5 to 21 fermions held together by a power-law potential in one dimension

N identical fermions move in the one-dimensional continuum at zero total momentum, with H = Σpᵢ²/2m + Σv(rᵢⱼ) over all pairs and v(r) = r⁴. Units are ħ = m = 1. They have three spin states. Bound the bottom E of the spectrum when these hold 2 + 2 + 1, 3 + 3 + 2, 5 + 5 + 5 or 7 + 7 + 7 particles.

Bounds are rounded outwards (lower ones down, upper ones up), with each boson energy in the summary rounded up. Gaps come from the printed numbers.

Pairs. At zero total momentum H is the sum over pairs of ap² + v with a = 2/N (Hall–Post), so an even pair is above that operator's lowest even level, and an odd pair above its lowest odd one. Even pairs outnumber odd ones by at most Σ(column − row) over the Young diagram whose columns are the spin populations.
Stars. H is also half the sum, over each choice of a central particle, of the others moving independently around it in ap² + v with a = 1/(N − 1) (Lévy-Leblond). They must fill its levels by Pauli's rule. Let Fₙ be the sum of the lowest n, and F′ₙ the same for particles that must vanish at the centre, which see each odd level twice. A spin state with n particles then contributes [(N − n)Fₙ + nF′ₙ₋₁]/2.
Upper bounds come from determinants of oscillator orbitals, the lowest being exp(−r²/2s). With Q quanta, their internal kinetic energy is (Q + (1/2)(N − 1))/2s, and their potential energy is a sum of Talmi integrals Iₖ, the means of v in the densities r²ᵏ exp(−r²/2s). As v is convex in r², any tangent α + λr² lies below it, and that solvable problem bounds E from the same side (envelope theory).

N = 2 + 2 + 1. At a = 2/5 the even and odd levels are at least 0.575 and 2.062. The diagram gives 2, so at least 4 of the 10 pairs are odd, and E ≥ 6 × 0.575 + 4 × 2.062 ≥ 11.69. At a = 1/4 the lowest states are at or above 0.420, 1.507 and 2.958, so E ≥ 3 F₂ + 2 F′₁ + 2 F₁ = 3 × 1.927 + 2 × 1.507 + 2 × 0.420 ≥ 9.63. The determinant has Q = 2 and ⟨H⟩ = 2/s + (23/4)I₀ + (7/2)I₁ + (3/4)I₂. At s = 0.218, I₀, I₁, … ≈ 0.1426, 0.7129, 1.663, so ⟨H⟩ ≈ 9.174 + 4.562 and E ≤ 13.74. The tangent at r = 0.765 has α ≈ −0.3425 and λ ≈ 1.170, so E ≥ 10α + 4√(10λ) ≥ 10.25.

N = 3 + 3 + 2. At a = 1/4 the even and odd levels are at least 0.420 and 1.507. The diagram gives 0, so at least 14 of the 28 pairs are odd, and E ≥ 14 × 0.420 + 14 × 1.507 ≥ 26.97. At a = 1/7 the lowest states are at or above 0.289, 1.038, 2.037 and 3.182, so E ≥ 5 F₃ + 3 F′₂ + 3 F₂ + F′₁ = 5 × 3.364 + 3 × 2.076 + 3 × 1.327 + 1 × 1.038 ≥ 28.06. The determinant has Q = 7 and ⟨H⟩ = 5.25/s + (777/64)I₀ + (187/16)I₁ − (69/32)I₂ + (75/16)I₃ + (105/64)I₄. At s = 0.164, I₀, I₁, … ≈ 0.080688, 0.40344, 0.94136, 1.6944, 2.6627, so ⟨H⟩ ≈ 32.01 + 15.98 and E ≤ 47.99. The tangent at r = 0.809 has α ≈ −0.42835 and λ ≈ 1.3090, so E ≥ 28α + 10.5√(16λ) ≥ 36.05.

N = 5 + 5 + 5. At a = 2/15 the even and odd levels are at least 0.2767 and 0.9916. The diagram gives −15, so at least 60 of the 105 pairs are odd, and E ≥ 45 × 0.2767 + 60 × 0.9916 ≥ 71.9. At a = 1/14 the lowest states are at or above 0.1825, 0.6541, 1.2835, 2.0046, 2.7995 and 3.6562, so E ≥ 15 F₅ + 7.5 F′₄ = 15 × 6.9242 + 7.5 × 5.3174 ≥ 143.7. The determinant has Q = 30 and ⟨H⟩ ≈ 18.5/s + 6975 s². At s = 0.11, ⟨H⟩ ≈ 168.2 + 84.4 and E ≤ 252.6. The tangent at r = 0.88 has α ≈ −0.5997 and λ ≈ 1.549, so E ≥ 105α + 37√(30λ) ≥ 189.2.

N = 7 + 7 + 7. At a = 2/21 the even and odd levels are at least 0.2211 and 0.7924. The diagram gives −42, so at least 126 of the 210 pairs are odd, and E ≥ 84 × 0.2211 + 126 × 0.7924 ≥ 118.4. At a = 1/20 the lowest states are at or above 0.1439, 0.5156, 1.0118, 1.5804, 2.2070, 2.8824, 3.6004 and 4.3564, so E ≥ 21 F₇ + 10.5 F′₆ = 21 × 11.9415 + 10.5 × 9.9568 ≥ 355.3. The determinant has Q = 63 and ⟨H⟩ ≈ 36.5/s + 26901 s². At s = 0.0879, ⟨H⟩ ≈ 415.24 + 207.85 and E ≤ 623.1. The tangent at r = 0.928 has α ≈ −0.74164 and λ ≈ 1.7224, so E ≥ 210α + 73√(42λ) ≥ 465.1.

Summary. The first bound puts every pair in the even level. The gap is between the best lower bound and the upper one, relative to the trial state's kinetic energy.
N | no Pauli rule | parity | stars | envelope | upper bound | gap
2 + 2 + 1 | 5.75 | 11.69 | 9.63 | 10.25 | 13.74 | 22% (parity)
3 + 3 + 2 | 11.76 | 26.97 | 28.06 | 36.05 | 47.99 | 37% (envelope)
5 + 5 + 5 | 29.0 | 71.9 | 143.7 | 189.2 | 252.6 | 38% (envelope)
7 + 7 + 7 | 46.4 | 118.4 | 355.3 | 465.1 | 623.1 | 38% (envelope)
Subtracting the energy of a Gaussian state of as many bosons proves that antisymmetry costs at least 11.69 − 5.88 = 5.81 for N = 5, 36.05 − 12.02 = 24.03 for N = 8, 189.2 − 29.7 = 159.5 for N = 15 and 465.1 − 47.4 = 417.7 for N = 21.